Frustrating spins 1/2 on a polyhedron of 2 triangles, 6 quadrilaterals and 2 pentagons

All 12 sites have spin s = 1/2. H = Σ J Sᵢ·Sⱼ over 20 bonds:
J = 1 on 4–5, 5–6, 10–11, 11–12
J = −1 on 1–2, 1–4, 1–10, 2–3, 2–9, 3–8, 3–9, 6–7, 7–8, 7–12, 8–9
J = x on 3–4, 3–6, 5–11, 9–10, 9–12
As x rises from 0, bound the first point x* at which the ground state's total spin changes.

Bounds are rounded outwards (lower ones down, upper ones up), and the intercepts and slopes of the states' lines are rounded up. Percentages come from the printed bounds.

Write H = A + xB. For x ≤ 0, Lieb–Mattis applies to the sublattices {1,2,3,4,6…10,12} and {5,11}, of spins 10×1/2 = 5 and 2×1/2 = 1, so S = 4. Let E be the lowest energy with S = 4, and F that of the other 6 sectors. Certified diagonalization (<0.1 s) gives, at x = 0:
S | multiplets | energy ≥ | slope ⟨B⟩ ≤
0 | 132 | −3.657 | −1.086
1 | 297 | −3.719 | −0.878
2 | 275 | −3.887 | −0.701
3 | 154 | −4.187 | −0.224
4 | 54 | −4.526 | 0.868
5 | 11 | −3.157 | 1.135
6 | 1 | −1.751 | 1.251

Split B into solvable pieces, with S(…) summing spins:
  S₃·S(4,6) ≥ −(1/2)×(1 + 1) = −1; likewise S₉·S(10,12)
  S₅·S₁₁ ≥ −(1/2)×(1/2 + 1) = −0.75
So B ≥ −2×1 − 0.75 = −2.75. By Weyl, F ≥ −4.187 − 2.75x while E's state at x = 0 gives E ≤ −4.525 + 0.868x, so x* ≥ 0.338/3.618 ≥ 0.0934.

E and F are concave, so they lie above their chords and below their states' lines ⟨A⟩ + x⟨B⟩. The spin holds while one of E's lines is under F's chords, and has changed once one of F's lines is under E's chords. A coarse scan first finds the spin changed at x = 0.5, so start there.
x = 0.5: E ≥ −4.172 with line −4.423 + 0.505x, and F ≥ −4.408 (S = 2) with line −3.738 − 1.337x.
  −4.525 + 0.868x minus F's chord is −0.338 at 0 and 0.317 at 0.5, so x* ≥ 0.5×0.338/0.655 ≥ 0.25.
  S = 3's line from x = 0, −4.186 − 0.224x, minus E's chord is 0.34 at 0 and −0.126 at 0.5, so x* ≤ 0.5×0.34/0.466 ≤ 0.37.
x = 0.3: E ≥ −4.292 with line −4.495 + 0.682x, and F ≥ −4.281 (S = 3) with line −4.16 − 0.4x.
  [0, 0.3] is safe: at worst, at 0.3, −4.290 < −4.281.
  −4.495 + 0.682x minus F's chord is −0.0094 at 0.3 and 0.254 at 0.5, so x* ≥ 0.3 + 0.2×0.0094/0.2634 ≥ 0.3071.
  −4.16 − 0.4x minus E's chord is 0.012 at 0.3 and −0.188 at 0.5, so x* ≤ 0.3 + 0.2×0.012/0.2 ≤ 0.3120.
x = 0.315: E ≥ −4.281 with line −4.4919 + 0.67x, and F ≥ −4.2867 (S = 3) with line −4.158 − 0.4083x.
  −4.4919 + 0.67x minus F's chord is −0.0099 at 0.3 and 0.00585 at 0.315, so x* ≥ 0.3 + 0.015×0.0099/0.01575 ≥ 0.3094.
  −4.158 − 0.4083x minus E's chord is 0.01151 at 0.3 and −0.0056145 at 0.315, so x* ≤ 0.3 + 0.015×0.01151/0.0171245 ≤ 0.3101.

So 0.3094 ≤ x* ≤ 0.3101. The width is 0.23% of the lower end, and Weyl's bound reached 30% of that end. To first order in x, S = 3 would cross at (−4.187 + 4.526)/(0.868 + 0.224) ≈ 0.310. Classical spins start to cant near 0.250. Further diagonalization finds a ground state with S = 3 at x = 0.311; S = 2 at x = 0.5, 1, 1.5 and 2; S = 1 at x = 3, 5 and 10.